Two-sided bounds on the π ionization energies of resorcinol

Resorcinol, C₆H₆O₂, has the SMILES Oc1cccc(O)c1, whose order numbers its heavy atoms. It is held planar, with these (y, z) in Å: O1 (1.11, 2.46), C2 (0.46, 1.26), C3 (−0.94, 1.28), C4 (−1.63, 0.08), C5 (−0.96, −1.15), C6 (0.44, −1.16), O7 (1.17, −2.31), C8 (1.15, 0.05), H on O1 (2.07, 2.31), H on O7 (0.57, −3.07). The other hydrogens lie on the outer bisectors, with C–H = 1.09 Å. Ĥ is the Coulomb Hamiltonian of 10 π electrons (48 more are frozen) in 8 orbitals: π₁² π₂² π₃² π₄² π₅² of Hartree–Fock (RHF) in cc-pVDZ, and the 3 virtual π combinations closest to the STO-3G space. Its rounded integrals define a finite-basis problem, not the continuum one. Energies are in eV, with totals counted from E(RHF) = −380.453 Eh. The Fock levels are π₁ −16.32 (33% on O7), π₂ −15.66 (45% on O1), π₃ −12.59 (22% on C4), π₄ −9.03 (44% on C8), π₅ −8.38, π₆ 6.50 (36% on C4), π₇ 6.74 (33% on C6) and π₈ 12.68. Percentages are uncertified weights of orbitals on atoms and, below, of vectors in excitations i → a of the RHF determinant (only the largest are listed).

ψ is the lowest of 1176 ¹A′ states (in Cs). Bound the vertical ionization energies I₁ ≤ I₂ ≤ …, counted within each symmetry, to ²A″ states of C₆H₆O₂⁺ in the same orbitals, with trial spaces of up to n + 1 holes and n particles (1h, 2h1p, …) and sharp floors under higher levels. Bounds are rounded outwards. Widths are taken from the printed bounds; other table entries, intermediate steps and diagnostics use unrounded values.

As exceptions, the intervals for I + ε and comparisons between bounds come from the printed numbers. In the tables, the Ritz value θ₁ is an upper bound, and so is rounded up.

A converged Temple bound fixes ψ's energy at −1.7214. Counted from there, Ritz values θ_j are upper bounds on I_j. Let W be the Gram matrix of their residuals, with W₁₁ = σ₁². Let β_m be level m + 1, rounded down after an untimed diagonalization and proved by a Cholesky factorization, so that I_(m+1) ≥ β_m. If θ_m < β_m, the eigenvalues of the m×m matrix θ_j δ_jk − W_jk/√((β_m − θ_j)(β_m − θ_k)) are lower bounds on I₁ to I_m (Lehmann; Temple for m = 1).

²A″ has 2352 states, beginning with 90% π₅ hole, 90% π₄ hole, 76% π₃ hole and 64% π₂ hole, and β₁ = 8.89, β₂ = 11.49 and β₃ = 14.49. The bare π₅ hole has θ = 8.376 + 1.721, and 32% of its variance is from 2h1p terms; its largest part is 11% π₄² π₅ → π₆². At 3h2p, θ₁ = 8.334, θ₂ = 8.973, W₁₁ = 3.074, W₂₂ = 2.965 and |W₁₂| = 0.05400. Temple gives I₁ ≥ 8.334 − 3.074/(8.89 − 8.334) ≈ 2.80. For m = 2 the diagonal is 8.334 − 3.074/3.156 = 7.36 and 8.973 − 2.965/2.517 = 7.80, and the coupling 0.05400/√(3.156×2.517) = 0.0192, so I₁ ≥ 7.35 and I₂ ≥ 7.79.
space | size | ms | θ₁ | σ₁ | I₁ ≥ (m = 1) | I₁ ≥ (m = 2) | I₁ ≥ (m = 3) | I₂ without β₁ | I₃ without β₂
1h | 5 | 10 | 10.10 | 6.09 | – | −38.75 | −235 | [0.99, 10.75] | [1.66, 14.32]
2h1p | 80 | 9 | 9.34 | 5.11 | – | −6.55 | −4.16 | [4.25, 9.95] | [4.36, 12.81]
3h2p | 470 | 22 | 8.34 | 1.75 | 2.80 | 7.35 | 7.83 | [8.42, 8.98] | [10.05, 11.63]
4h3p | 1280 | 230 | 8.28 | 1.02 | 6.56 | 7.95 | 8.10 | [8.74, 8.92] | [11.04, 11.54]
5h4p | 2027 | 880 | 8.2570 | 0.177 | 8.2072 | 8.2472 | 8.2518 | [8.8929, 8.8973] | [11.484, 11.500]
6h5p | 2312 | 1200 | 8.2566 | 0.0727 | 8.2481 | 8.2548 | 8.2556 | [8.8962, 8.8970] | [11.4952, 11.4985]
At 3h2p, m = 3 is 11 times as tight as Temple.

The best bounds, including those from β, compare with Koopmans' theorem (ε is the Fock level, as rounded) as follows, for the distinct tabulated levels enclosed to within 2 eV:
state | largest part | I | width/I | Koopmans' −ε | I + ε
1 ²A″ | 90% π₅ hole | [8.2556, 8.2566] | 0.012% | 8.38 | [−0.1244, −0.1234]
2 ²A″ | 90% π₄ hole | [8.8962, 8.8970] | 0.0090% | 9.03 | [−0.1338, −0.1330]
3 ²A″ | 76% π₃ hole | [11.4952, 11.4985] | 0.029% | 12.59 | [−1.0948, −1.0915]